Landau levels with both Rashba and Dresselhaus coupling

An electron in the continuum plane has H = ½π² + 0.4(σ_xπ_y − σ_yπ_x) + ½(σ_xπ_x − σ_yπ_y), with π = p + ½(−y, x) for a field B = 1, Pauli matrices σ and ħ = m = e = 1. With n the Landau index, the parity (−1)ⁿσ_z is conserved. Enclose E, the lowest Landau level of parity +1.

Bounds, including intermediate ones, are rounded outwards (lower ones down, upper ones up). Relative gaps and percentages come from the printed numbers.

The state (n, σ_z) has energy (n + ½). The Rashba term joins (n, ↑) to (n + 1, ↓), with the squared element 2·1·0.4²(n + 1) = 0.32(n + 1). The Dresselhaus term joins (n, ↓) to (n + 1, ↑), with ½(n + 1). The sector is a chain with energies aᵢ and bonds bᵢ from i to i + 1:
i | n, spin | aᵢ | bᵢ²
0 | 0, ↑ | 0.5 | 0.32
1 | 1, ↓ | 1.5 | 1
2 | 2, ↑ | 2.5 | 0.96
3 | 3, ↓ | 3.5 | 2
4 | 4, ↑ | 4.5 | 1.6
5 | 5, ↓ | 5.5 | 3
6 | 6, ↑ | 6.5 | 2.24
7 | 7, ↓ | 7.5 | 4

Completing the square on the lowering operator leaves 0.5 − 0.32 = 0.18 for ↑ and 0.5 − 0.5 = 0 for ↓, so H ≥ 0.

Cutting the chain gives upper bounds. For lower bounds, Cauchy–Schwarz trades each bond b of the tail for shifts −w and −b²/w of its two sites. If the tail then stays above ε, there are at most as many levels below ε as negative pivots dᵢ = aᵢ − ε − bᵢ²/dᵢ₊₁.

Keep 3 sites, with w alternating between 0.34 and 0.5 from b₂ on. Site 3 becomes 3.5 − 0.5 − 0.96/0.34 ≥ 0.176, and site 4 becomes 4.5 − 0.34 − 2/0.5 ≥ 0.160. Every two sites these rise by 0.12 and 0. At ε = 0.133:
  d₂ = 2.367 − 0.34 ≈ 2.027
  d₁ = 1.367 − 1/2.027 ≈ 0.87366
  d₀ = 0.367 − 0.32/0.87366 ≈ 0.00072
With no negative pivots, E ≥ 0.133. The plain cut at ε = 0.153 has
  d₂ = 2.347
  d₁ = 1.347 − 1/2.347 ≈ 0.92092
  d₀ = 0.347 − 0.32/0.92092 ≈ −0.00048
With one negative pivot, E ≤ 0.153.

Keep 6 sites, with w alternating between 0.5 and 0.33 from b₅ on. Site 6 becomes 6.5 − 0.33 − 3/0.5 ≥ 0.170000, and site 7 becomes 7.5 − 0.5 − 2.24/0.33 ≥ 0.212121. Every two sites these rise by 0 and 0.061. At ε = 0.133850:
  d₅ = 5.36615 − 0.5 ≈ 4.86615
  d₄ = 4.36615 − 1.6/4.86615 ≈ 4.037348
  d₃ = 3.36615 − 2/4.037348 ≈ 2.8707753
  d₂ = 2.36615 − 0.96/2.8707753 ≈ 2.0317456
  d₁ = 1.36615 − 1/2.0317456 ≈ 0.8739624
  d₀ = 0.36615 − 0.32/0.8739624 ≈ 0.0000015
With no negative pivots, E ≥ 0.133850. The plain cut at ε = 0.133880 has
  d₅ = 5.36612
  d₄ = 4.36612 − 1.6/5.36612 ≈ 4.06795298
  d₃ = 3.36612 − 2/4.06795298 ≈ 2.87447223
  d₂ = 2.36612 − 0.96/2.87447223 ≈ 2.03214565
  d₁ = 1.36612 − 1/2.03214565 ≈ 0.87402929
  d₀ = 0.36612 − 0.32/0.87402929 ≈ −0.00000045
With one negative pivot, E ≤ 0.133880.

In exact arithmetic, with gaps relative to the cyclotron energy 1:
sites | first w | lower | upper | relative gap | seconds
1 | 0.37 | 0.12 | 0.51 | 0.39 | 0.03
2 | 0.5 | 0.13 | 0.25 | 0.12 | 0.03
3 | 0.34 | 0.133 | 0.153 | 0.020 | 0.04
4 | 0.5 | 0.1338 | 0.1371 | 0.0033 | 0.04
5 | 0.33 | 0.13384 | 0.13414 | 3.0e-4 | 0.04
6 | 0.5 | 0.133850 | 0.133880 | 3.0e-5 | 0.04
8 | 0.5 | 0.13385120 | 0.13385132 | 1.2e-7 | 0.04
10 | 0.5 | 0.13385120216 | 0.13385120244 | 2.8e-10 | 0.04

The eigenstate's weights on sites 0 to 5 are about 0.6520, 0.2731, 0.0661, 0.0077, 9.5e-4 and 6.4e-5 (uncertified). They give ⟨σ_z⟩ ≈ 0.438. Second-order perturbation theory from site 0 gives 0.5 − 0.32/1 ≈ 0.1800, which is above the best upper bound by 4.6% of 1.

The first three levels of each parity:
parity | level | lower | upper
+1 | 1 | 0.13385 | 0.13386
+1 | 2 | 1.03311 | 1.03312
+1 | 3 | 2.08277 | 2.08278
−1 | 1 | 0.05381 | 0.05382
−1 | 2 | 1.14227 | 1.14228
−1 | 3 | 2.09831 | 2.09832
The ground level has parity −1, and the first gap lies between 0.08003 and 0.08005.